Casimir bounds for Cr₈ as a closed ladder of 4 rungs with crossed diagonals

All 8 sites are Cr³⁺ (s = 3/2). H = Σ J Sᵢ·Sⱼ over 20 bonds (model values, cm⁻¹):
J = 16 on 1–2, 1–4, 1–6, 1–8, 2–3, 2–5, 2–7, 3–4, 3–6, 3–8, 4–5, 4–7, 5–6, 5–8, 6–7, 7–8
J = 8 on 1–5, 2–6, 3–7, 4–8
Bound E₀, the lowest of its 65,536 energies, by splitting H into solvable pieces.

Bounds are rounded outwards (lower ones down, upper ones up). Gaps come from the printed bounds.

If H is a sum of pieces, E₀ is at least the sum of their lowest eigenvalues. S(A) sums the spins on the sites A, so S(A)² = Σ s(s+1) + 2Σ Sᵢ·Sⱼ. Two such spins of sizes a and b, coupled to c (written a ⊗ b → c), have S(A)·S(B) = [c(c+1) − a(a+1) − b(b+1)]/2. Images are under the 128 symmetries generated by (4 8), (1 2)(3 4)(5 6)(7 8) and (1 4 3 2)(5 8 7 6).

Minimizing each bond, E₀ ≥ −16×16×(3/2)×(3/2 + 1) − 4×8×(3/2)×(3/2 + 1) = −1080. That would need S₁·S(2,4,5,6,8) = −5×3.75 = −18.75, below its minimum −12.75.

A star is a site with some of its neighbours. A linear program shares the couplings among stars:
  4 S₁·S(2,4,5,6,8) ≥ −4×(3/2)×(15/2 + 1) = −51 [8 images]
  4 S₁·S(2,4,6,8) ≥ −4×(3/2)×(6 + 1) = −42 [8 images]
Pairs in several pieces get their full J: 4×4 = 16 on 1–2; 2×4 = 8 on 1–5 (and pairs equivalent by symmetry). So E₀ ≥ −8×51 − 8×42 = −744. No weights do better: ⟨Sᵢ·Sⱼ⟩ = −2.625 on 1–2, 1–4, 1–6, 1–8, 2–3, 2–5, 2–7, 3–4, 3–6, 3–8, 4–5, 4–7, 5–6, 5–8, 6–7, 7–8; −2.25 on 1–5, 2–6, 3–7, 4–8 obeys all such inequalities at this energy. But it makes S(1,2,5,6)² = 15 + 2×(−4×2.625 − 2×2.25) = −15, below its minimum 0.

Adding triangles and tetrahedra:
  6 S₁·S(2,4,6,8) ≥ −6×(3/2)×(6 + 1) = −63 [8 images]
  2 S(1,2,5,6)² ≥ 0; likewise S(1,4,5,8)², S(2,3,6,7)² and S(3,4,7,8)²
Pairs in several pieces get their full J: 2×6 + 4 = 16 on 1–2; 2×4 = 8 on 1–5 (and pairs equivalent by symmetry). Subtract the squares' s(s+1) terms, 32×3.75 = 120. So E₀ ≥ −8×63 − 120 = −624. Bicliques such as S(1,3,5,7)·S(2,4,6,8) gain nothing.

S(A)², S(B)² and S(A)·S(B) commute, so mixed pieces are solvable too, bonded or not:
  8 S(1,5)·S(2,4,6,8) + 4 S(1,5)² is least at 3 ⊗ 6 → 3: 8×(−21) + 4×12 = −120 [4 images]
Pairs in several pieces get their full J: 2×8 = 16 on 1–2 (and pairs equivalent by symmetry). Subtract the squares' s(s+1) terms, 32×3.75 = 120. So E₀ ≥ −4×120 − 120 = −600.

Any state's mean energy bounds E₀ from above. A collinear state with 2, 4, 6, 8 down frustrates 1–5, 2–6, 3–7, 4–8 and gives −16×36 + 4×18 = −504. In a coupled state Sᵢ acts as gᵢS(A) (projection theorem), with g = 1 at first. Joining A to B adds the energy K times the product S(A)·S(B), where K = Σ J gᵢgⱼ over the bonds between them:
  Align S(1,3,5,7) to 6: g = 1/4, inner bonds 2×8×2.25 = 36.
  Align S(2,4,6,8) to 6: g = 1/4, inner bonds 2×8×2.25 = 36.
  S(1,3,5,7) with S(2,4,6,8), 6 ⊗ 6 → 0: product (0 − 42 − 42)/2 = −42, K = 16×16×(1/4)×(1/4) = 16, energy −672.
So E₀ ≤ 2×36 − 672 = −600, with S = 0.

method | certified E₀ | relative gap to −600.00
20 bonds | ≥ −1080.00 | 80%
+ 208 stars | ≥ −744.00 | 24%
+ 20 triangles and tetrahedra | ≥ −624.00 | 4.0%
+ 129 bicliques | ≥ −624.00 | 4.0%
4 pieces as above | ≥ −600.00 | 0
SDP, ⟨O†O⟩ ≥ 0 for O linear in the spins (3 moments, <0.1 s) | ≥ −840.01 | 40%
SDP, O quadratic (22 moments, <0.1 s) | ≥ −600.001 | <0.001%
collinear | ≤ −504.00 | 16%
coupled | ≤ −600.00 | 0

The bounds meet: E₀ = −600 cm⁻¹ exactly, and the coupled state minimizes every piece of the last split at once.